Bounds from closed walks for the Hubbard model of polyphenanthrene

An infinite chain of C4H2 units is modelled by one π orbital on each of the sites A, B, C, D (carbon). Each cell's bonds, with the far end's cell offset in brackets, are of four types:
  α: C–D, with t = 2.6
  β: A–B, with t = 2.4
  γ: A–C, D–B(1), with t = 2.2
  δ: B–A(1), with t = 2.2
Coordination numbers are 3 for A and B, and 2 for C and D.

  H = −Σ_bonds t T_ij + Σ_sites U d_i,

with T_ij = Σ_σ (c†_iσ c_jσ + h.c.), n_i = n_i↑ + n_i↓ and d_i = n_i↑ n_i↓. Here U = 8. Energies are in eV. There is n = 1 electron per site, and e is the ground-state energy per site. What do closed walks prove about e and ⟨d⟩?

Bounds are rounded outwards (lower ones down, upper ones up). Gaps come from the printed bounds, as does the percentage after “at least”, which is rounded down.

The Langer–Mattis bound. The lattice is bipartite, with A and D on one side and B and C on the other, so averaging over particle–hole conjugation makes every ⟨n_iσ⟩ = ½. Then b_iσ = (2n_i,−σ − 1)c_iσ has {b, b†} = 1 and ⟨{c, b†}⟩ = 0, so c and b obey Pauli's principle as two orbitals would. Since d = (c†b + b†c)/4 + n_σ/2, H is quadratic in them apart from U/4 per site, and a level ε of the hopping matrix gives the block [[ε, 1], [1, 0]] for each spin. Filling the negative levels gives
  e ≥ 2 − avg √(ε² + 4),
where avg is the mean over that matrix's spectrum. The Fermi sea in a staggered magnetic field ±Δ has ⟨d_i⟩ = ¼ − m_i², m_i being its staggered shift of ⟨n_i↑⟩. With |U|m² ≥ 2Δm − Δ²/|U|,
  e ≤ 2 + Δ²/8 − avg √(ε² + Δ²).

At wave number k the levels solve ε⁴ − (27.04 + 10.56 cos k)ε² + 95.0816 + 10.9824 cos k − 55.3696 cos 2k = 0. Let w count the walks of j steps to each site, weighted by the product of their t. Then Σw², averaged over the start, is M_2j = avg ε^2j.
  From A (and likewise B), by j:
    1: 2.4 on B; 2.2 on B(−1), C. Σw² = 15.44.
    2: 15.44 on A; 5.72 on D; 5.28 on A(−1), D(−1), A(1); 4.84 on D(−2). Σw² = 378.1728.
    3: 60.288 on B; 57.288 on B(−1); 48.84 on C; 25.344 on C(−1); 25.256 on B(1); 12.584 on C(−2); 11.616 on B(−2), C(1). Σw² ≈ 11010.
  From C (and likewise D), by j:
    1: 2.6 on D; 2.2 on A. Σw² = 11.6.
    2: 11.6 on C; 5.72 on B(1); 5.28 on B; 4.84 on B(−1). Σw² = 218.5824.
    3: 48.84 on A; 42.744 on D; 25.344 on A(1); 12.584 on A(2); 11.616 on A(−1), D(−1); 10.648 on D(−2). Σw² ≈ 5396.3.
Carried on to j = 6, this gives M_2 = (2 × 15.44 + 2 × 11.6)/4 = 13.52, M_4 = (2 × 378.1728 + 2 × 218.5824)/4 = 298.3776, M_6 ≈ 8203.3, M_8 ≈ 249740, M_10 ≈ 8001300 and M_12 ≈ 263630000. Numbers marked ≈ are rounded from exact fractions, which the later steps use.

In x = ε², the square root has negative even derivatives and positive odd ones. So Gauss's quadrature overestimates its mean, and Radau's, with an extra node at x = 0, underestimates it.
  One Gauss node, at M_2: e ≥ 2 − √(13.52 + 4) ≥ −2.1857.
  One Radau node, at M_4/M_2 ≈ 22.069 with weight M_2²/M_4 ≈ 0.61261, and Δ = 2.8: 2 + 0.98 − (0.38739) × 2.8 − (0.61261)√(22.069 + 7.84) gives e ≤ −1.4550.
More nodes are zeros of the orthogonal polynomials P_(j+1) = εP_j − a_j P_(j−1), with a_j = 13.52, 36121/4225, ≈14.001, ≈6.3793, ≈10.446, ≈6.5076. An equation with ≈ has rounded coefficients, and the nodes solve the exact one. Each sum is of weight × square root, and its bound is certified from unrounded values.
  Gauss, to M_6: x² − 36.07x + 189.29 ≈ 0 at 6.37432 and 29.69581; 0.69360 × 3.22092 + 0.30640 × 5.80481 ≈ 4.01262, so e ≥ −2.0127.
  Radau, to M_8, Δ = 2.5: x² − 42.449x + 330.08 ≈ 0 at 10.25152 and 32.19791; 0.16523 × 2.50000 + 0.60866 × 4.06221 + 0.22611 × 6.20064 ≈ 4.28761, so e ≤ −1.5063.
  Gauss, to M_10: x³ − 52.895x² + 706.86x − 1977.3 ≈ 0 at 3.80045, 15.47551 and 33.61919; 0.44492 × 2.79293 + 0.37657 × 4.41311 + 0.17851 × 6.13345 ≈ 3.99936, so e ≥ −1.9994.
  Radau, to M_12, Δ = 2.5: x³ − 59.403x² + 983.1x − 4125.3 ≈ 0 at 6.41288, 18.83342 and 34.15648; 0.08603 × 2.50000 + 0.49303 × 3.55849 + 0.26232 × 5.00834 + 0.15862 × 6.35661 ≈ 4.29159, so e ≤ −1.5103.
Walks of 16 steps give −1.9981 ≤ e ≤ −1.5108, and of 24 or 32 steps give −1.9979 ≤ e ≤ −1.5108, in <0.1 s. By Radau's rule the lower formula is at most −1.9978.

Anderson's bound instead spreads one cell of H − μN over equivalent terms of an operator h on the sites A0 C0 D0 A1 B1 A2, numbered from 1, and takes its lowest level over all particle numbers. Sites are named by position, so B1 is site B of cell 1. The best weights, at μ = 4, round to
  h = −2.6 T_23 − 2.4 T_45 − 1.05 T_12 − 3.35 T_35 − 2.2 T_56 − 0.17 d_1 + 0.58 d_4 + 15.49 d_5 + 0.1 d_6 + 6.52 d_2 + 9.48 d_3 + 0.09 n_1 − 0.29 n_4 − 7.75 n_5 − 0.05 n_6 − 3.26 n_2 − 4.74 n_3.
With 0, 1, 2, … electrons the lowest levels are about 0.00, −10.88, −18.35, −21.79, −23.80, −23.886, −23.883, −23.878, −23.79, −21.78, −18.34, −10.87, 0.00. The proved minimum gives e ≥ [−23.8858 + 4 × 4]/4 ≥ −1.9715. A separate certificate, not shown, has less rounded coefficients, and its own minimum over all particle numbers gives −1.9707.
Below, U varies, and the best bounds' gap is relative to |upper bound|.
U | Langer–Mattis | cluster | upper bound | gap
2 | −2.9186 | −3.0374 | −2.8723 | 1.6%
4 | −2.5479 | −2.6265 | −2.3723 | 7.4%
8 | −1.9979 | −1.9707 | −1.5108 | 30%
16 | −1.3499 | −1.1817 | −0.8186 | 44%
32 | −0.7844 | −0.6040 | −0.4190 | 44%
The cluster is better at U = 8, 16 and 32. At large U the two formulas tend to −27.04/|U| and −13.52/|U|.

At U = 8, a matrix-product state of bond dimension 100 improves the upper bound to −1.7991, so at least 59% of the gap between the two 32-step bounds lies on the upper side. Thus −1.9707 ≤ e ≤ −1.7991 eV. The lower bound comes from the separate certificate for the cluster. Since e is concave in U with slope ⟨d⟩, the chord to U = 16 gives ⟨d⟩ ≥ (−1.1817 + 1.7991)/8 ≥ 0.077, and that to U = 2 gives ⟨d⟩ ≤ (−1.7991 + 2.9186)/6 ≤ 0.187. Uncertified, the lower formula's slope is 0.113, and the best trial state has 0.142.